Extinction rate of an epidemic with a latent stage

Each site of an infinite chain is empty (0) or holds a particle (exposed, E, or infectious, I). Strings of adjacent sites change as follows:
I → 0 at rate 1
E → I at rate 0.5
I0 → IE and 0I → EI at rate 0.5 each
E → 0 at rate 2
IE → II and EI → II at rate 1 each
Bound the gap α above the empty state: the supremum of the rates at which the mean particle number decays exponentially from every finite start.

Bounds are rounded outwards (lower ones down, upper ones up). Percentages come from the printed bounds.

Let [w] count the occurrences of a pattern w, with * for any site, and let a prime denote the expected rate of change. Empty sites can be eliminated, as in [E0] = [E] − [EE] − [EI]. Then
[E]′ = −2.5[E] + [I] − 1.5[EI] − 1.5[IE] − [II]
[I]′ = 0.5[E] − [I] + [EI] + [IE]
[II]′ = 1.5[EI] + 1.5[IE] − 2[II] + 2[IEI]

Lower bounds. These equations need not close. It is enough to find a combination F, at least a multiple of the particle number, with F′ ≤ −γF in every finite configuration; then α ≥ γ.
- F = [E] + 2[I] has F′ = −1.5[E] − [I] + 0.5[EI] + 0.5[IE] − [II]. On the configurations E, I, EE, EI, IE, II, −F′/F is 1.50, 0.50, 1.50, 0.67, 0.67, 0.75. In general −F′ − 0.5F = 0.5[0E] + 0.5[E0] + [EE] + [II] ≥ 0, so α ≥ 0.5.
- F = 4[E] + 12[I] − 3[II] = 4[E] + 9[I] + 3[0I] + 3[EI] has F′ = −4[E] − 8[I] + 1.5[EI] + 1.5[IE] + 2[II] − 6[IEI]. On the configurations E, I, EE, EI, IE, II, −F′/F is 1.00, 0.67, 1.00, 0.66, 0.66, 0.67. In general −F′ − 0.65F = 0.1[0I] + 0.1[I0] + 0.15[II] + 1.4[0E0] + 1.4[0EE] + 1.4[EE0] + 1.4[EEE] + 4.6[IEI] ≥ 0, so α ≥ 0.65.

Upper bounds. Ending the process once its particles span more than 2 sites only speeds the decay. The shapes E, I, EE, EI, IE, II then have the generator G = [[−2.5,0.5,0,0,0,0], [0,−2,0,0.5,0.5,0], [4,0,−5,0.5,0.5,0], [1,2,0,−5,0,1.5], [1,2,0,0,−5,1.5], [0,2,0,0,0,−3]]. The vector f = (10, 30, 17, 29, 29, 30) has −Gf = (10, 31, 16, 30, 30, 30) ≤ 1.04f, so α ≤ 1.04. Widths 1, 2, 3, 5, 7 with f optimized give 2.00, 1.03, 0.774, 0.6838, 0.67644 (the last in 2 s).

An F with F′ ≥ −γF likewise gives α ≤ γ. Linear programs over the patterns up to each length, verified in integers, give:
length | α ≥ | α ≤ | seconds
1 | 0.500 | 1.00 | 0.2
2 | 0.663 | 0.716 | 0.2
3 | 0.67575 | 0.6834 | 0.3
4 | 0.67581 | 0.6777 | 0.8
5 | 0.67581 | 0.67631 | 16

So 0.67581 ≤ α ≤ 0.67631, a width of 0.074% of the upper bound. Counts of single sites reach 74% of the upper bound.